Bounding an observable with 2-RDM conditions: 6 electrons in 5 orbitals of the cation C=[C+]CN with its C2–C3 bond stretched to 2.25 Å

The cation C₃H₆N⁺ (SMILES C=[C+]CN, with its heavy atoms numbered from the left), with its C2–C3 bond stretched from 1.40 to 2.25 Å. Bond lengths in Å: C1–C2 1.27. We keep 6 electrons in 5 localized RHF/6-31G orbitals, and freeze the other 24. Filled in the mean field: 1 = σ(C1–C2), 2 = σ(C2–C3), 3 = π(C1–C2). Empty: 4 = π*(C1–C2), 5 = σ*(C1–C2).

H = Σ h_pq E_pq + ½ Σ (pq|rs)(E_pq E_rs − δ_qr E_ps), where E_pq = a_p†a_q + b_p†b_q, and a and b annihilate up and down electrons. Our bounds are for this finite model, defined by these rounded integrals, with h_pq = h_qp, (pq|rs) = (qp|rs) = (rs|pq) and all others zero. All energies are in millihartree.
h11 = −3788, h22 = −2878, h33 = −2842, h44 = −2560, h55 = −2300, h12 = −95, h14 = −2, h15 = 192, h23 = −1, h25 = 41, h34 = 247, h45 = 2
(11|11) = 778, (11|22) = 396, (11|33) = 534, (11|44) = 529, (11|55) = 696, (22|22) = 581, (22|33) = 384, (22|44) = 393, (22|55) = 412, (33|33) = 471, (33|44) = 478, (33|55) = 515, (44|44) = 509, (44|55) = 535, (55|55) = 677
(12|12) = 9, (13|13) = 70, (14|14) = 27, (15|15) = 140, (23|23) = 32, (24|24) = 41, (25|25) = 25, (34|34) = 144, (35|35) = 29, (45|45) = 43
(11|12) = −15, (11|14) = 1, (11|15) = −10, (11|23) = 1, (11|25) = −41, (11|34) = −6, (22|12) = 11, (22|15) = −83, (22|23) = −1, (22|25) = 48, (22|34) = −129, (22|45) = −1, (33|12) = 4, (33|15) = −11, (33|23) = 1, (33|25) = −21, (33|34) = −13, (44|12) = 1, (44|15) = 6, (44|23) = 1, (44|25) = −20, (44|34) = 9, (55|12) = −12, (55|14) = 1, (55|23) = 1, (55|25) = −30, (55|34) = 1
(12|15) = −22, (12|25) = −1, (12|34) = −22, (13|14) = −1, (13|23) = 20, (13|24) = −30, (13|34) = −1, (13|35) = −4, (13|45) = 50, (14|23) = −16, (14|24) = 11, (14|35) = 27, (14|45) = 2, (15|25) = −18, (15|34) = 108, (15|45) = 1, (23|24) = −35, (23|35) = −13, (23|45) = 12, (24|34) = 1, (24|35) = 9, (24|45) = −20, (25|34) = −20

We want two-sided bounds on A = m2n4, a charge correlation of σ(C2–C3) and π*(C1–C2), in the lowest singlet. Which conditions matter for it? The variational 2-RDM (two-electron reduced density matrix) lower bound, or bootstrap, is a semidefinite program. Its unknowns are the one- and two-body moments (expectation values), and it minimizes ⟨H⟩ under conditions that the true state meets. The moments that it finds, the minimizer, need not be those of any state. They can be taken real, and averaged over spin rotations. We start with the sum rules ⟨N⟩ = 6, ⟨E_pq N⟩ = 6⟨E_pq⟩ and ⟨S²⟩ = 0, and with ⟨O†O⟩ ≥ 0 for every O that removes two electrons (the P condition), adds two (Q) or moves one (G). To bound A, we minimize ⟨A⟩ or ⟨−A⟩ instead, with the ceiling ⟨H⟩ ≤ −12203.92, which is just above the energy of CI in the configurations 22200, 22020, 12111, 02202, 20220, 21111, 22110, 02022, 22002, 11202, 02220 and 20202. We build several such CI states with the help of the exact eigenvector, and pick one with a small error. At each step we try further conditions, going on to larger ones, up to a limit, if none gains much. We shortlist them by their results, and from that list keep the cheapest that narrows the range at least half as much as the best. Tables also give the gain in the energy bound.

For orbital 1, say, α1 = a1†a1, β1 = b1†b1, α1′ = 1 − α1, n1 = E11, m1 = 2 − n1, S1 is its spin, and z1, s1 and d1 project on zero, single and double occupation. A configuration lists the number of electrons in each orbital. We compare with a trial state, here the lowest singlet eigenvector, at −12204.096. Its main configurations, with their weights rounded down, are 22200 95.7%, 22020 3.1%, 12111 0.67%, 02202 0.19%, 20220 0.07%, 21111 0.07%. Numbers are computed in floating point unless they are called proved. Proved bounds are rounded outwards. Unproved energies and gains can be off by 1 in their last digit, as we round them so that they add up. Working uses the printed numbers, an expectation value given without working uses the unrounded moments, and a 0 may be a small number rounded.

The trial state has ⟨A⟩ = 0.00393. Adding λA to H, made Hermitian, would change its energy by λ⟨A⟩ − ½χλ² to second order, with χ = 0.0215 per hartree. So actual states with a small extra energy g can shift ⟨A⟩ by about √(2χg). P, Q and G bound the energy by −12205.467, which is g = 1.547 below the ceiling, and that suggests a range of ±0.00816. Diagonalizing H + λA for all λ shows that actual singlet states within that g shift it by −0.00386 and +0.01327 at most.

Step 1. The range is 0.00019 to 0.01807, a width of 0.01788. We always look at the end that is further from the trial state's value. Here that is the upper end, the minimizer of ⟨−A⟩. We show a few of the moments, rounded, in units of 10⁻⁴. We mostly pick ones that differ a lot from the trial state's, or that A or a test below depends on.
moment | meaning | trial state | minimizer
m2 | holes in σ(C2–C3) | 26 | 97
z1 | σ(C1–C2) empty | 22 | 27
m1n5 | holes in σ(C1–C2) times electrons in σ*(C1–C2) | 154 | 181
m2n4 | holes in σ(C2–C3) times electrons in π*(C1–C2) | 39 | 181
S1·S4 | spin correlation of σ(C1–C2) and π*(C1–C2) | 17 | 25
E42² | a pair from σ(C2–C3) to π*(C1–C2) | −540 | −1236
E52E43 | electrons from σ(C2–C3) to σ*(C1–C2) and from π(C1–C2) to π*(C1–C2) | 508 | 579
Against the trial state, the minimizer changes the terms of H that move no electrons by +6.59. Among the others, it saves most on moving a pair from σ(C2–C3) to π*(C1–C2) (−2.85), then a pair from σ(C1–C2) to σ*(C1–C2) (−1.45), then a pair from π(C1–C2) to π*(C1–C2) (−1.17).

In the first two steps we search separately for broken equations ⟨[H, E_pq]⟩ = 0, and may reserve a numbered test for one of them, even if other kinds of test promise more. To find the other numbered tests, we scan thousands of simple inequalities at the minimizer, and pick a few that it breaks, favouring short ones with a large estimated gain.

(1) An eigenstate's energy doesn't change to first order when σ(C1–C2) is rotated into σ(C2–C3), so ⟨[H, E21]⟩ = 0. We write out the commutator's largest terms, with the moments as plain numbers, and add the others last.
⟨[H, E21]⟩ = ⟨−108 E52E43 − 20 E51E43 − 18 E51² − 115 E51E52 − 108 E52E34 − 27 E42E53 − 11 E42² + …⟩ = −108(0.0579) − 20(−0.1458) − 18(−0.1009) − 115(0.0154) − 108(−0.0128) − 27(−0.0509) − 11(−0.1236) + (−1.28) ≈ −0.46, which is impossible.

(2) X = n5 − m1, the electrons in σ(C1–C2) and σ*(C1–C2) less 2, takes integer values, so X² ≥ X.
⟨X⟩ = ⟨n5 − m1⟩ = 137 − 118 = 19
⟨X²⟩ = ⟨m1 + n5 + 2 z1 + 2 d5 − 2 m1n5⟩ = 118 + 137 + 2(27) + 2(30) − 2(181) = 7
⟨½X(X − 1)⟩ = ½(7) − ½(19) = −6, which is impossible. The trial state gives 5.8.

(3) The spin of π*(C1–C2) can couple to σ(C1–C2) only while that holds one electron, and S1·S4 is −¾ in a singlet and ¼ in a triplet. So S1·S4 ≤ ¼ s1.
⟨¼ s1 − S1·S4⟩ = ¼(64) − 25 = −9, which is impossible. The trial state gives 0.7.

Erdahl's T1 condition is ⟨O†O + OO†⟩ ≥ 0 for any sum O of products of three annihilators. The three-body terms cancel. T2 is like T1, but for products of a creator followed by two annihilators. T2′ extends T2 by letting each of its two squares add its own single annihilators, on any of the same orbitals, to O. Three sets in braces give the orbitals for each of O's three factors. Doublet or quartet limits O to that spin. We can ask that a few orbitals have a positive reduced density matrix, with only the electron numbers and spins that the other orbitals can complete. Its higher moments are new unknowns, shared with any other condition on those orbitals. The Brillouin conditions are ⟨[H, E_pq]⟩ = 0, which holds in any eigenstate.
A condition's cost is its number of Lagrange multipliers: one for an equation or inequality, and r(r + 1)/2 for each spin block with r rows, which makes 1000 for P, Q and G.
To search for good orbitals for a type of condition, we estimate the gains of many choices for the end that we look at, solve with up to three of the most promising, and list the best for that end. Other candidates may just take the orbitals of a numbered test. In all we solve with 16 conditions, and list 10. From a long list like this one we also drop some at random, but never the best of all for that end.
condition | cost | energy gain | least ⟨A⟩ | greatest ⟨A⟩ | width
(1) alone | 1 | 0.000 | 0.00025 | 0.01802 | 0.01777
(2) alone | 1 | 0.046 | 0.00019 | 0.01773 | 0.01754
Brillouin conditions | 10 | 0.000 | 0.00025 | 0.01800 | 0.01775
(2) for every choice of orbitals | 10 | 0.046 | 0.00019 | 0.01773 | 0.01754
density matrix of {1,4} | 15 | 0.038 | 0.00021 | 0.01772 | 0.01751
(3) for every choice of orbitals | 20 | 0.045 | 0.00023 | 0.01769 | 0.01746
T2′ on {4}†{1}{5} | 37 | 0.027 | 0.00019 | 0.01756 | 0.01737
density matrix of {1,2,5} | 91 | 0.301 | 0.00020 | 0.01601 | 0.01581
T1 on {5}{2,4,5}{1,2,3,4} | 151 | 0.136 | 0.00036 | 0.01686 | 0.01650
doublet T1 on {5}{1,2,4}{1,2,3,4,5} | 171 | 0.216 | 0.00036 | 0.01622 | 0.01586
The Brillouin conditions close 0% of the energy gap, and 1% of the range. We keep the density matrix of {1,2,5}.

Step 2. We look at the upper end, the minimizer of ⟨−A⟩. The unit is now 10⁻⁵.
moment | meaning | trial state | minimizer
m2 | holes in σ(C2–C3) | 259 | 872
z3 | π(C1–C2) empty | 3187 | 3401
m2n4 | holes in σ(C2–C3) times electrons in π*(C1–C2) | 393 | 1601
m3n4 | holes in π(C1–C2) times electrons in π*(C1–C2) | 13454 | 14107
E42² | a pair from σ(C2–C3) to π*(C1–C2) | −5400 | −11493

(4) This tests the amplitude for moving two electrons from σ(C2–C3) and π*(C1–C2) to π(C1–C2) and σ*(C1–C2) with the T1 operators u = a3a4b5, v = b3a4a5 and w = a2a4b4, writing (u,v) for ⟨u†v + vu†⟩.
(u,u) = ⟨α3α4β5 + α3′α4′β5′⟩ = ⟨½ m3 − ¼ m3n4 − ¼ m3n5 + ¼ n4n5 + ⅓ S3·S4 − ⅓ S3·S5 − ⅓ S4·S5⟩ = ½(7386) − ¼(14107) − ¼(1228) + ¼(1257) + ⅓(−376) − ⅓(225) − ⅓(−349) = 89.5
(v,v) = ⟨β3α4α5 + β3′α4′α5′⟩ = ⟨½ m3 − ¼ m3n4 − ¼ m3n5 + ¼ n4n5 − ⅓ S3·S4 − ⅓ S3·S5 + ⅓ S4·S5⟩ = ½(7386) − ¼(14107) − ¼(1228) + ¼(1257) − ⅓(−376) − ⅓(225) + ⅓(−349) = 107.5
(w,w) = ⟨α2α4β4 + α2′α4′β4′⟩ = ⟨½ m2 + d4 − ½ m2n4⟩ = ½(872) + 3678 − ½(1601) = 3313.5
(u,v) = ⟨−a3†b5†b3a5⟩ = ⟨⅔ S3·S5⟩ = ⅔(225) = 150
(u,w) = ⟨a3†b5†b4a2⟩ = ⟨⅓ E32E54 + ⅙ E52E34⟩ = ⅓(242) + ⅙(−1240) = −126
(v,w) = ⟨−a5†b3†b4a2⟩ = ⟨−⅙ E32E54 − ⅓ E52E34⟩ = −⅙(242) − ⅓(−1240) = 373
For O = 6u − 6v + w, (O,O) = 36(89.5) + 36(107.5) + 3313.5 − 72(150) + 12(−126) − 12(373) = −6382.5, which is impossible. The trial state gives 2217.

(5) The spin of π(C1–C2) can't pair fully with σ(C1–C2) and π*(C1–C2) at once. They have spin j ≤ 1, and its product with a spin ½ is at least −(j + 1)/2. So S3·(S1 + S4) ≥ −s3.
⟨s3 + S1·S3 + S3·S4⟩ = 585 + (−296) + (−376) = −87, which is impossible. The trial state gives 34.

Braces limit O to some orbitals. A triangle inequality says that the probabilities of an occupation pattern on three spin orbitals and of its opposite have a nonnegative sum.
We solve with 31 conditions, and list 10.
condition | cost | energy gain | least ⟨A⟩ | greatest ⟨A⟩ | width
(5) alone | 1 | 0.008 | 0.00024 | 0.01585 | 0.01561
Brillouin conditions | 10 | 0.000 | 0.00027 | 0.01595 | 0.01568
T1 on {4}{2,3}{4,5} | 24 | 0.016 | 0.00026 | 0.01571 | 0.01545
density matrix of {1,3,4} | 91 | 0.103 | 0.00042 | 0.01537 | 0.01495
T1 on {2,3,4,5} | 220 | 0.049 | 0.00033 | 0.01532 | 0.01499
all triangle inequalities | 240 | 0.000 | 0.00021 | 0.01601 | 0.01580
density matrix of {1,3,4,5} | 475 | 0.743 | 0.00100 | 0.01049 | 0.00949
all of T1 | 875 | 0.698 | 0.00087 | 0.01142 | 0.01055
T2′ on {2,3,4}†{1,3,4}{3,4,5} | 1549 | 0.350 | 0.00058 | 0.01336 | 0.01278
doublet T2 on {1,2,3,4}†{1,3,5}{3,4,5} | 1596 | 0.393 | 0.00063 | 0.01338 | 0.01275
We keep the density matrix of {1,3,4,5}.

Step 3. We look at the upper end, the minimizer of ⟨−A⟩. The unit is now 10⁻⁴.
moment | meaning | trial state | minimizer
m2 | holes in σ(C2–C3) | 26 | 61
z2 | σ(C2–C3) empty | 9 | 24
m2n4 | holes in σ(C2–C3) times electrons in π*(C1–C2) | 39 | 105
E42² | a pair from σ(C2–C3) to π*(C1–C2) | −540 | −926
E52E43 | electrons from σ(C2–C3) to σ*(C1–C2) and from π(C1–C2) to π*(C1–C2) | 508 | 618

The stability condition is ⟨[O†, [H, O]]⟩ ≥ 0 for every combination O of the E_pq, which keeps N and S and so can't lower the energy.
We solve with 19 conditions, and list 10.
condition | cost | energy gain | least ⟨A⟩ | greatest ⟨A⟩ | width
Brillouin conditions | 10 | 0.028 | 0.00100 | 0.01021 | 0.00921
quartet T1 | 55 | 0.000 | 0.00100 | 0.01049 | 0.00949
T2′ on {1,2} | 81 | 0.000 | 0.00100 | 0.01049 | 0.00949
T1 on {2,3,4,5} | 220 | 0.025 | 0.00101 | 0.01012 | 0.00911
stability condition | 325 | 0.000 | 0.00100 | 0.01049 | 0.00949
all of T1 | 875 | 0.121 | 0.00112 | 0.00929 | 0.00817
T2 on {1,2,3,4,5}†{4,5}{1,3,4} | 1865 | 0.089 | 0.00108 | 0.00963 | 0.00855
T2′ on {2,3,4,5} | 2928 | 0.058 | 0.00104 | 0.00986 | 0.00882
T2 on {1,2,3,4,5}†{4,5}{1,2,3,4,5} | 3870 | 0.127 | 0.00114 | 0.00930 | 0.00816
T2 on {1,3,4,5}†{1,4,5}{2,3,4,5} | 3906 | 0.104 | 0.00112 | 0.00948 | 0.00836
We keep all of T1.

Step 4. We look at the upper end, the minimizer of ⟨−A⟩.
moment | meaning | trial state | minimizer
m2 | holes in σ(C2–C3) | 26 | 54
z2 | σ(C2–C3) empty | 9 | 21
m2n4 | holes in σ(C2–C3) times electrons in π*(C1–C2) | 39 | 93
E42² | a pair from σ(C2–C3) to π*(C1–C2) | −540 | −878
E51E43 | electrons from σ(C1–C2) to σ*(C1–C2) and from π(C1–C2) to π*(C1–C2) | −1455 | −1479

We solve with 22 conditions, and list 10.
condition | cost | energy gain | least ⟨A⟩ | greatest ⟨A⟩ | width
Brillouin conditions | 10 | 0.005 | 0.00113 | 0.00919 | 0.00806
T1 on {1,2,3} | 37 | 0.000 | 0.00112 | 0.00929 | 0.00817
density matrix of {1,2,4} | 91 | 0.033 | 0.00119 | 0.00899 | 0.00780
quartet T2 on {1,2,3,4,5}†{1,4,5}{2,4,5} | 465 | 0.009 | 0.00114 | 0.00922 | 0.00808
density matrix of {1,2,3,4} | 475 | 0.110 | 0.00142 | 0.00840 | 0.00698
T2′ on {1,2,3} | 606 | 0.000 | 0.00112 | 0.00929 | 0.00817
T2 on {1,2,3}†{4,5}{1,2,3,4} | 1266 | 0.010 | 0.00115 | 0.00925 | 0.00810
quartet T2 | 1275 | 0.039 | 0.00124 | 0.00895 | 0.00771
doublet T2 | 7875 | 0.203 | 0.00171 | 0.00729 | 0.00558
all of T2′ | 10455 | 0.204 | 0.00171 | 0.00729 | 0.00558
We keep doublet T2.

For comparison, we add whole conditions to P, Q and G in place of ours.
condition | cost | energy gap | width | width with the Brillouin conditions too
all of T1 | 875 | 0.407 | 0.01079 | 0.01072
all of T2′ | 10455 | 0.008 | 0.00569 | 0.00566

For the conditions that we kept, the Lagrange multipliers write A and −A as constants plus terms with nonnegative expectation values (sum-of-squares certificates, too long to print). Rounding them and the trial state, checking in exact arithmetic and rounding the result outwards proves 0.00170 ≤ ⟨A⟩ ≤ 0.00729.